Zero-range trimers of two identical ⁵²Cr bosons and one ³⁹K atom

Two identical ⁵²Cr bosons and one ³⁹K atom are at rest in the continuum, with orbital angular momentum L = 0. Units are such that ħ²/2m = 3/4 and 1. The ⁵²Cr–³⁹K pairs alone have zero-range s-wave forces, which act only while the third particle's wave number q is below Λ = 1. The scattering length is a = −20, −200, −1000, ∞, 1000, 200 or 10. Enclose the trimers' energies E = −B.

Bounds and ranges are rounded outwards (lower ends down, upper ends up), with λ rounded up. Percentage excesses and successive ratios come from the printed bounds.

Counting levels. Below the dimer threshold, the number of levels under −B equals the number of eigenvalues above 1 of the Skorniakov–Ter-Martirosian kernel K(q, q′) on 0 < q < Λ (Birman–Schwinger). With k = ħ²/2m, a pair ij and its spectator l have kinetic energy κp² + νq², where κ = kᵢ + kⱼ and ν = kₗ + kᵢkⱼ/κ, and d(q) is the pair's inverse scattering amplitude. Passing a particle k from a pair κ to a pair κ′ contributes w/(π sin φ) times the Legendre function Q₀(z) = artanh(1/z), where sin φ = k/√(κκ′) and w counts the exchanges:
⁵²Cr–³⁹K has κ = 7/4 and ν = 33/28, so d(q) = √((33/49)q² + (4/7)B) − 1/a;
w = 1 and sin φ ≈ 0.5714 give K ≈ 0.5570 Q₀[((7/4)q² + (7/4)q′² + B)/(2qq′)]/√(d(q) d(q′)).
These decimals are rounded, and everything is calculated from the unrounded κ, ν and sin φ.

Scale invariance. At B = 1/a = 0 and without the cut-off, K multiplies q^(is − 1/2) by 2w sinh(φs)/[s sin 2φ cosh(πs/2)]. At s = 0 and φ ≈ 0.60825 this becomes 2wφ/sin 2φ, which is at most λ = 1.298. It falls to 1 at s₀ ∈ [0.49414, 0.49415], so when every a is infinite there is an Efimov tower, with energy ratios tending to exp(2π/s₀) ≈ 3.3×10⁵. Since Q₀ is positive and falls as B grows, Schur's test rules out levels below −B if d(q) ≥ λq√(ν/κ) for all q < Λ. Take a = ∞. The worst q is Λ, so B ≤ κ(λΛ√(ν/κ) + 1/a)² − νΛ² ≤ 0.808.

Sharper tests. A trace of K² or K⁴ below 1 also excludes levels. For two-sided bounds, K is interpolated at n Gauss points on each of about 11 panels (more at shallower depths). Analyticity bounds the error in the Hilbert–Schmidt norm by a δ ∝ 3⁻ⁿ, and no eigenvalue moves by more. For the lowest level:
test | B ≥ | B ≤ | its excess over the best lower bound | time
Schur's test | – | 0.808 | 8.3×10⁵% | <0.01 s
tr K² < 1 | – | 0.000847 | 774% | 0.04 s
tr K⁴ < 1 | – | 0.000156 | 61% | 0.06 s
n = 7, δ ≈ 0.14 | – | 0.00309 | 3088% | 0.09 s
n = 10, δ ≈ 0.0053 | 8.0×10⁻⁵ | 0.00012 | 24% | 0.09 s
n = 14, δ ≈ 6.5×10⁻⁵ | 9.670×10⁻⁵ | 9.714×10⁻⁵ | 0.23% | 0.1 s
n = 19, δ ≈ 2.7×10⁻⁷ | 9.69164×10⁻⁵ | 9.69196×10⁻⁵ | 0.0033% | 0.2 s
At that level K's largest eigenvalues in size are about 1.000, 0.543, 0.263, 0.126 and 0.061; all but the 1 are slack in the traces. As the depth below threshold shrinks, the three highest eigenvalues rise (uncertified; the trace runs over all, unrounded):
depth | first | second | third | tr K²
0.01 | 0.7172 | 0.2220 | 0.0655 | 0.5684
0.001 | 0.8890 | 0.3890 | 0.1549 | 0.9703
0.0001 | 0.9988 | 0.5409 | 0.2615 | 1.379
1×10⁻⁵ | 1.071 | 0.6682 | 0.3707 | 1.789
1×10⁻⁶ | 1.121 | 0.7717 | 0.4742 | 2.199
1×10⁻⁸ | 1.182 | 0.9215 | 0.6517 | 3.018
1×10⁻¹⁰ | 1.217 | 1.019 | 0.7880 | 3.838

The spectrum, with n = 19 (14 for the last column) and up to five levels. Depths are measured from the threshold.
a | threshold B | depths of the levels | any other is shallower than
−20 | 0 | none found | 1×10⁻¹¹
−200 | 0 | none found | 1×10⁻¹¹
−1000 | 0 | [5.042×10⁻⁵, 5.043×10⁻⁵] | 1×10⁻¹¹
∞ | 0 | [9.6916×10⁻⁵, 9.6920×10⁻⁵]; [2.9117×10⁻¹⁰, 2.9121×10⁻¹⁰] | 1×10⁻¹¹
1000 | 1.750×10⁻⁶ | [0.0001504, 0.0001505]; [1.833×10⁻⁷, 1.834×10⁻⁷] | 2×10⁻¹⁰
200 | 4.375×10⁻⁵ | [0.0004040, 0.0004042] | 4×10⁻⁹
10 | 0.01750 | [0.01125, 0.01126] | 2×10⁻⁶
At a = ∞ successive ratios lie in [3.328×10⁵, 3.329×10⁵], against the limit of about 3.3×10⁵. At a = −1000 the trimer is Borromean, as no pair binds.